Proving Temple's hypothesis for ¹Ag, ³B₃u and ¹B₃u in He₂H₂⁴⁺ (60° rhombus, R = 0.8 bohr)

Two electrons move in the continuum around fixed nuclei: He(1), H(1), He(2) and H(2) go round a rhombus of side R, whose angle at He(1) is 60°, where R = 0.8. In atomic units Ĥ = h₁ + h₂ + 1/r₁₂, with h = −∇²/2 − 2/r_He(1) − 1/r_H(1) − 2/r_He(2) − 1/r_H(2). Energies omit the nuclear repulsion, 1/0.8 + 4·2/0.8 + 4/1.3856 ≈ 14.137. The point group is D2h, with He(1) at (0.69, 0, 0), H(1) at (0, 0.40, 0), He(2) at (−0.69, 0, 0) and H(2) at (0, −0.40, 0). In each of the sectors ¹Ag (totally symmetric), ³B₃u (transforming like x) and ¹B₃u, the levels are E₀ ≤ E₁ ≤ …, with each multiplet counted once. How much repulsion must a bound on E₁ keep for Temple's inequality to bound E₀?

Bounds are rounded outwards (lower ones and ρ down, upper ones up). Gaps and widths come from the printed numbers, and the gaps are rounded up.

For a normalized ψ of K symmetrized correlated Gaussians, λ = ⟨Ĥ⟩ is an upper bound and r = (Ĥ − λ)ψ is the residual. If λ < ρ ≤ E₁, then (Ĥ − E₀)(Ĥ − ρ) ≥ 0, which gives Temple's E₀ ≥ λ − ‖r‖²/(ρ − λ). Even with half its kinetic energy, h is certified to stay above −8.7. So with T the electrons' kinetic energy and any s > 0, Ĥ + c ≥ (T + s)/2 for c = 17.4 + s/2. Dividing the product by Ĥ + c discounts the residual's short wavelengths, and gives the weighted bound E₀ ≥ λ − μ(ρ + c)/(ρ − λ) for a certified μ ≥ 2⟨r|(T + s)⁻¹|r⟩. Both norms are rounded up far enough to cover the rounding of λ.

The states of h below −0.92 are counted by the eigenvalues above 1 of its Birman–Schwinger kernel. Expanding that in 2024 Sturmians, with a bound on the rest, shows that eigenvalue number 30 is at most 0.964, so there are only 29: 7×ag + 5×b₃u + 5×b₂u + 5×b₁u + 2×b₁g + 2×b₂g + 2×b₃g + au. Gaussian orbitals |i⟩ approximate those, and 3×ag + b₁g + b₂g + b₃g + 2×b₂u + 2×b₃u + b₁u more, marked °, allow for correlation. Bounds on their residuals prove h ≥ Σ eᵢ|i⟩⟨i| − 0.92(1 − P), where P projects on all 40. These are the main ones used below, with their radius about the centre of charge, their mean inverse distance from each kind of centre (which shows where they sit) and their e:

orbital | √⟨r²⟩ | ⟨1/r_He(1)⟩ | ⟨1/r_H(1)⟩ | e
1ag | 0.745 | 1.50 | 1.63 | −6.731
1b₃u | 0.983 | 1.64 | 1.13 | −4.933
2ag | 1.7 | 0.82 | 0.89 | −2.707
3ag | 1.7 | 0.87 | 0.77 | −2.386
2b₃u | 2.3 | 0.63 | 0.54 | −1.993
5ag | 3.3 | 0.42 | 0.45 | −1.403
3b₃u | 3.0 | 0.41 | 0.40 | −1.173
5b₃u | 4.2 | 0.35 | 0.32 | −1.106
9ag° | 2.0 | 1.61 | 0.99 | −0.428
6b₃u° | 2.2 | 1.25 | 0.94 | −0.170

Without repulsion a configuration has its bare energy, the sum of its e. A state with an electron outside P is only known to lie above −6.731 − 0.92 = −7.651, a ceiling on every bound from these orbitals. Bazley's projection restores part of the repulsion: by Cauchy–Schwarz, 1/r₁₂ is at least the operator that is (Q r₁₂ Q)⁻¹ on a set Q of configurations and 0 elsewhere, so that replacement lowers every level. A bound is set either by an eigenvalue of the matrix inside Q or by something left outside. Q starts from the lowest two configurations. Each later step adds the lowest one outside if that holds the bound down, and otherwise the one that gains most at that step. The first few give a certificate: with their bare energies D on a diagonal and a rounded matrix M ≥ Q r₁₂ Q, completing squares in D + M⁻¹ − x leaves as many negative ones as there are eigenvalues below x. That is done with the exact M⁻¹ and shown rounded, without terms under 0.0005, and rounding M and x can leave it a little below the table's row for the same configurations. The conclusions use each table's last row, and not these short certificates. Each table also shows how far below λ the two bounds on E₀ fall with that ρ, rounded up.

¹Ag has 10·11/2 (ag⊗ag) + 7·8/2 (b₃u⊗b₃u) + 7·8/2 (b₂u⊗b₂u) + 6·7/2 (b₁u⊗b₁u) + 3·4/2 (b₁g⊗b₁g) + 3·4/2 (b₂g⊗b₂g) + 3·4/2 (b₃g⊗b₃g) + 1·2/2 (au⊗au) = 151 configurations. With K = 256 (97 s), λ = −12.19857413, ‖r‖² = 0.0758, s = 5, c = 19.9 and μ = 9.66×10⁻⁷.

added to Q | its bare energy | ρ set by | ρ | ρ − λ | Temple gap | weighted gap
nothing |  | (1b₃u)² | −9.866 | 2.33257413 | 0.0325 | 0.00000416
(1ag)² | −6.731 − 6.731 = −13.462 | (1b₃u)² | −9.866 | 2.33257413 | 0.0325 | 0.00000416
(1b₃u)² | −4.933 − 4.933 = −9.866 | 1ag 2ag | −9.438 | 2.76057413 | 0.0275 | 0.00000367
1ag 2ag | −6.731 − 2.707 = −9.438 | 1ag 3ag | −9.117 | 3.08157413 | 0.0246 | 0.00000339
1ag 3ag | −6.731 − 2.386 = −9.117 | Q's matrix | −9.038 | 3.16057413 | 0.0240 | 0.00000332
1b₃u 2b₃u | −4.933 − 1.993 = −6.926 | Q's matrix | −9.014 | 3.18457413 | 0.0239 | 0.00000331
1b₃u 6b₃u° | −4.933 − 0.170 = −5.103 | Q's matrix | −8.999 | 3.19957413 | 0.0237 | 0.00000330
all 151 |  | Q's matrix | −8.915 | 3.28357413 | 0.0231 | 0.00000324

Dropping the repulsion already gives ρ > λ. For the first three, with x = −9.037:

rows of M | rows of M⁻¹, to four decimals | diagonal of D + M⁻¹ − x
0.962  −0.234  0.245 | 1.1190  0.1821  −0.1382 | −3.3060
−0.234  1.245  −0.254 | 0.1821  0.8589  0.1052 | 0.0299
0.245  −0.254  1.649 | −0.1382  0.1052  0.6432 | 0.2422

The quadratic form is about −3.306(v₁ − 0.055v₂ + 0.042v₃)² + 0.248(v₃ + 0.394v₂)² + 0.0015v₂². Outside Q nothing is below 1ag 3ag at −9.117, so E₁ ≥ −9.117.

³B₃u has 10·7 (ag⊗b₃u) + 7·3 (b₂u⊗b₁g) + 6·3 (b₁u⊗b₂g) + 3·1 (b₃g⊗au) = 112 configurations. With K = 256 (94 s), λ = −10.84502281, ‖r‖² = 0.0753, s = 5, c = 19.9 and μ = 8.01×10⁻⁷.

added to Q | its bare energy | ρ set by | ρ | ρ − λ | Temple gap | weighted gap
nothing |  | 1ag 2b₃u | −8.724 | 2.12102281 | 0.0356 | 0.00000423
1ag 1b₃u | −6.731 − 4.933 = −11.664 | 1ag 2b₃u | −8.724 | 2.12102281 | 0.0356 | 0.00000423
1ag 2b₃u | −6.731 − 1.993 = −8.724 | Q's matrix | −8.282 | 2.56302281 | 0.0294 | 0.00000364
1ag 5b₃u | −6.731 − 1.106 = −7.837 | Q's matrix | −8.271 | 2.57402281 | 0.0293 | 0.00000362
1ag 6b₃u° | −6.731 − 0.170 = −6.901 | Q's matrix | −8.255 | 2.59002281 | 0.0291 | 0.00000361
1b₃u 2ag | −4.933 − 2.707 = −7.640 | Q's matrix | −8.252 | 2.59302281 | 0.0291 | 0.00000360
1b₃u 5ag | −4.933 − 1.403 = −6.336 | Q's matrix | −8.251 | 2.59402281 | 0.0291 | 0.00000360
all 112 |  | Q's matrix | −8.239 | 2.60602281 | 0.0289 | 0.00000359

Dropping the repulsion already gives ρ > λ. For the first three, with x = −8.271:

rows of M | rows of M⁻¹, to four decimals | diagonal of D + M⁻¹ − x
1.362  −0.190  −0.079 | 0.7451  0.0678  0.0242 | −2.6479
−0.190  2.293  −0.572 | 0.0678  0.4583  0.0664 | 0.0053
−0.079  −0.572  4.029 | 0.0242  0.0664  0.2581 | 0.6921

The quadratic form is about −2.648(v₁ − 0.026v₂ − 0.009v₃)² + 0.692(v₃ + 0.097v₂)² + 0.0005v₂². Outside Q nothing is below 1ag 3b₃u at −7.904, so E₁ ≥ −8.271.

¹B₃u has 10·7 (ag⊗b₃u) + 7·3 (b₂u⊗b₁g) + 6·3 (b₁u⊗b₂g) + 3·1 (b₃g⊗au) = 112 configurations. With K = 256 (90 s), λ = −10.2866520, ‖r‖² = 0.0751, s = 5, c = 19.9 and μ = 1.83×10⁻⁶.

added to Q | its bare energy | ρ set by | ρ | ρ − λ | Temple gap | weighted gap
nothing |  | 1ag 2b₃u | −8.724 | 1.5626520 | 0.0481 | 0.0000131
1ag 1b₃u | −6.731 − 4.933 = −11.664 | 1ag 2b₃u | −8.724 | 1.5626520 | 0.0481 | 0.0000131
1ag 2b₃u | −6.731 − 1.993 = −8.724 | Q's matrix | −8.267 | 2.0196520 | 0.0372 | 0.0000106
1ag 6b₃u° | −6.731 − 0.170 = −6.901 | Q's matrix | −8.253 | 2.0336520 | 0.0370 | 0.0000105
1ag 5b₃u | −6.731 − 1.106 = −7.837 | Q's matrix | −8.232 | 2.0546520 | 0.0366 | 0.0000104
1b₃u 2ag | −4.933 − 2.707 = −7.640 | Q's matrix | −8.225 | 2.0616520 | 0.0365 | 0.0000104
1b₃u 9ag° | −4.933 − 0.428 = −5.361 | Q's matrix | −8.222 | 2.0646520 | 0.0364 | 0.0000104
all 112 |  | Q's matrix | −8.205 | 2.0816520 | 0.0361 | 0.0000103

Dropping the repulsion already gives ρ > λ. For the first three, with x = −8.254:

rows of M | rows of M⁻¹, to four decimals | diagonal of D + M⁻¹ − x
0.895  −0.237  −0.158 | 1.1777  0.1420  0.1292 | −2.2323
−0.237  2.281  −0.346 | 0.1420  0.4685  0.1014 | −0.0015
−0.158  −0.346  1.820 | 0.1292  0.1014  0.5799 | 1.9329

The quadratic form is about −2.232(v₁ − 0.064v₂ − 0.058v₃)² + 1.940(v₃ + 0.056v₂)² + 0.0014v₂². Outside Q nothing is below 1ag 3b₃u at −7.904, so E₁ ≥ −8.254, against the table's −8.253.

Below, E₀ is enclosed by λ and the smallest gap. Separate Ritz calculations bound E₁ from above. The width of E₀'s enclosure is given relative to the ionization energy (the ion's ground energy, from a separate trial function, less this level's upper bound: −6.730 + 12.198 = 5.468 for ¹Ag, −6.730 + 10.845 = 4.115 for ³B₃u, −6.730 + 10.286 = 3.556 for ¹B₃u).

sector | leading configurations of E₀ → E₁ (uncertified) | E₀ | width | E₁ | E₁ − E₀
¹Ag | (1ag)² (98%) → (1b₃u)² (79%) | [−12.19857737, −12.19857413] | 0.000059% | [−8.915, −8.865] | [3.283, 3.334]
³B₃u | 1ag 1b₃u (over 99%) → 1ag 2b₃u (97%) | [−10.84502640, −10.84502281] | 0.000087% | [−8.239, −8.228] | [2.606, 2.618]
¹B₃u | 1ag 1b₃u (97%) → 1ag 2b₃u (93%) | [−10.2866623, −10.2866520] | 0.00029% | [−8.205, −8.179] | [2.081, 2.108]

The second Ritz value of ψ's Gaussians, −8.200 in ³B₃u and −8.166 in ¹B₃u, is above E₁ and would be a false ρ. The lowest triplet is ³B₃u, as the same methods give ³B₂u ≥ −9.517, ³B₁u ≥ −9.218, ³Ag ≥ −8.802 and at least −8.199 in every other sector.